Ground-state bootstrap of a Fermi–Pasta–Ulam–Tsingou chain with fixed ends

On the whole of ℝ², with ħ = 1, H = ½(p_x² + p_y²) + V and
  V = [x² + (y − x)² + y²] + 0.1[x⁴ + (y − x)⁴ + y⁴].
Bound the ground energy E₀ on both sides.

Bounds, including derived ones, are rounded outwards (lower ones down, upper ones up). Widths, growth factors and percentages come from the printed numbers, and keep two significant digits.

Expanded, V = 0.2x⁴ − 0.4x³y + 0.6x²y² − 0.4xy³ + 0.2y⁴ + 2x² − 2xy + 2y². The ground state is invariant under (x, y) → (−x, −y) and (x, y) → (y, x). The partial derivatives of V are
  V_x = 0.8x³ − 1.2x²y + 1.2xy² − 0.4y³ + 4x − 2y
  V_y = −0.4x³ + 1.2x²y − 1.2xy² + 0.8y³ − 2x + 4y
Stationarity, ⟨[H, O]⟩ = 0, gives
  O = xp_x: ⟨p_x²⟩ = 0.8⟨x⁴⟩ − 1.2⟨x³y⟩ + 1.2⟨x²y²⟩ − 0.4⟨xy³⟩ + 4⟨x²⟩ − 2⟨xy⟩
So E₀ = ⟨ε⟩, with ε = 0.6x⁴ − 1.2x³y + 1.8x²y² − 1.2xy³ + 0.6y⁴ + 4x² − 4xy + 4y².

Every state has ⟨O†O⟩ ≥ 0, and the ground state also has ⟨O†[H, O]⟩ ≥ 0, as O cannot lower its energy. For O = ∂_x + W, with a polynomial W, these are ⟨P⟩ ≥ 0 and ⟨N⟩ ≥ 0, where
  P = xV_x + W² − W_x, N = ½V_xx − 2WV_x + 0.5|∇W|², and likewise in the other variables.

From below:
  O = ∂_x + 2x − 0.54y: P₁ = 0.8x⁴ − 1.2x³y + 1.2x²y² − 0.4xy³ + 8x² − 4.16xy + 0.2916y² − 2
  O = ∂_y − 0.54x + 2y: P₂ = −0.4x³y + 1.2x²y² − 1.2xy³ + 0.8y⁴ + 0.2916x² − 4.16xy + 8y² − 2
  ε − 0.5P₁ − 0.5P₂ = 0.2x⁴ − 0.4x³y + 0.6x²y² − 0.4xy³ + 0.2y⁴ − 0.1458x² + 0.16xy − 0.1458y² + 2
This equals 1.97 + vᵀGv, where the positive pivots of G's Gaussian elimination show that it is a sum of squares:
  v = (y², xy, x², 1), G = [0.2, −0.2, 0.18, −0.0729; −0.2, 0.24, −0.2, 0.08; 0.18, −0.2, 0.2, −0.0729; −0.0729, 0.08, −0.0729, 0.03], pivots ≈ 0.20, 0.040, 0.028, 0.0017
Hence E₀ ≥ 1.97.

From above:
  O = ∂_x + 2.2x − 0.05y: N₃ = −3.52x⁴ + 5.36x³y − 5.4x²y² + 1.88xy³ − 0.04y⁴ − 16.4x² + 8xy + 0.4y² + 4.42125
  O = ∂_y − 0.05x + 2.2y: N₄ = −0.04x⁴ + 1.88x³y − 5.4x²y² + 5.36xy³ − 3.52y⁴ + 0.4x² + 8xy − 16.4y² + 4.42125
  −ε − 0.24N₃ − 0.24N₄ = 0.2544x⁴ − 0.5376x³y + 0.792x²y² − 0.5376xy³ + 0.2544y⁴ − 0.16x² + 0.16xy − 0.16y² − 2.1222
This equals −2.155 + vᵀGv:
  v = (y², xy, x², 1), G = [0.2544, −0.2688, 0.23, −0.08; −0.2688, 0.332, −0.2688, 0.08; 0.23, −0.2688, 0.2544, −0.08; −0.08, 0.08, −0.08, 0.0328], pivots ≈ 0.25, 0.048, 0.033, 0.0041
Hence E₀ ≤ 2.155.

Give weight 1 to x and y and weight 2 to each momentum. Both conditions, for all O up to a total weight, and stationarity, for products of two such O, form a semidefinite program in the moments. Its least and greatest ⟨H⟩ bound E₀, and its duals are checked exactly. The width between the bounds is relative to the zero-point energy, E₀ − min V ≈ 2.02.

constraints | free moments | lower | upper | width | seconds
⟨V⟩ with position moments only | 5 | 0 | none | — | 0.02
weight 2, without ⟨O†[H, O]⟩ ≥ 0 | 5 | 1.976 | none | — | 0.03
weight 2 (8 operators) | 5 | 1.976 | 2.070 | 0.047 | 0.05
weight 3 (16 operators) | 10 | 2.019499 | 2.02019 | 3.4×10⁻⁴ | 0.08
weight 4 (30 operators) | 16 | 2.01952515 | 2.01952579 | 3.2×10⁻⁷ | 0.1

Trial states give E₀ ≤ 2.102 (Hartree product) and E₀ ≤ 2.01952518 (44 oscillator states a variable). The bootstrap's upper bound passes the first at weight 2.

With constraints left out at weight 3, each bound's distance from the opposite end of the best interval, [2.01952515, 2.01952518], grows by the factor in brackets:

restriction | lower | upper
momenta appear in no product | 2.01923 (×11) | 2.070 (×76)
no O above weight 2 mixes variables | 2.0160 (×130) | 2.0246 (×7.6)
⟨O†O⟩ only without momenta | 1.30 (×27000) | 2.070 (×76)
⟨O†[H, O]⟩ ≥ 0 only to weight 2, stationarity kept | 1.976 (×1700) | 2.070 (×76)
⟨O†O⟩ only to weight 2 | 1.976 (×1700) | 2.070 (×76)

The same constraints bound other means. The further columns are uncertified.

mean of | certified at weight 3 | a loose optimum at weight 2, without ⟨O†[H, O]⟩ ≥ 0 | Hartree product state
x² | [0.25780, 0.25804] | 0.27 | 0.23
xy | [0.07123, 0.07143] | 0.071 | 0 within 10⁻⁴
x⁴ | [0.1965, 0.1979] | 0.12 | 0.15
p_x² | [1.04986, 1.05044] | 1.01 | 1.10

The covariance of x and y is in [0.07123, 0.07143], so they are correlated. The variance of x is at least 0.257, so the dipole sum rule makes its polarizability at least 4 × 0.257² ≥ 0.264. A Gaussian with variances 0.23 and 0.23 gives E₀ ≤ 2.1022, above the best upper bound by 4.1% of the zero-point energy.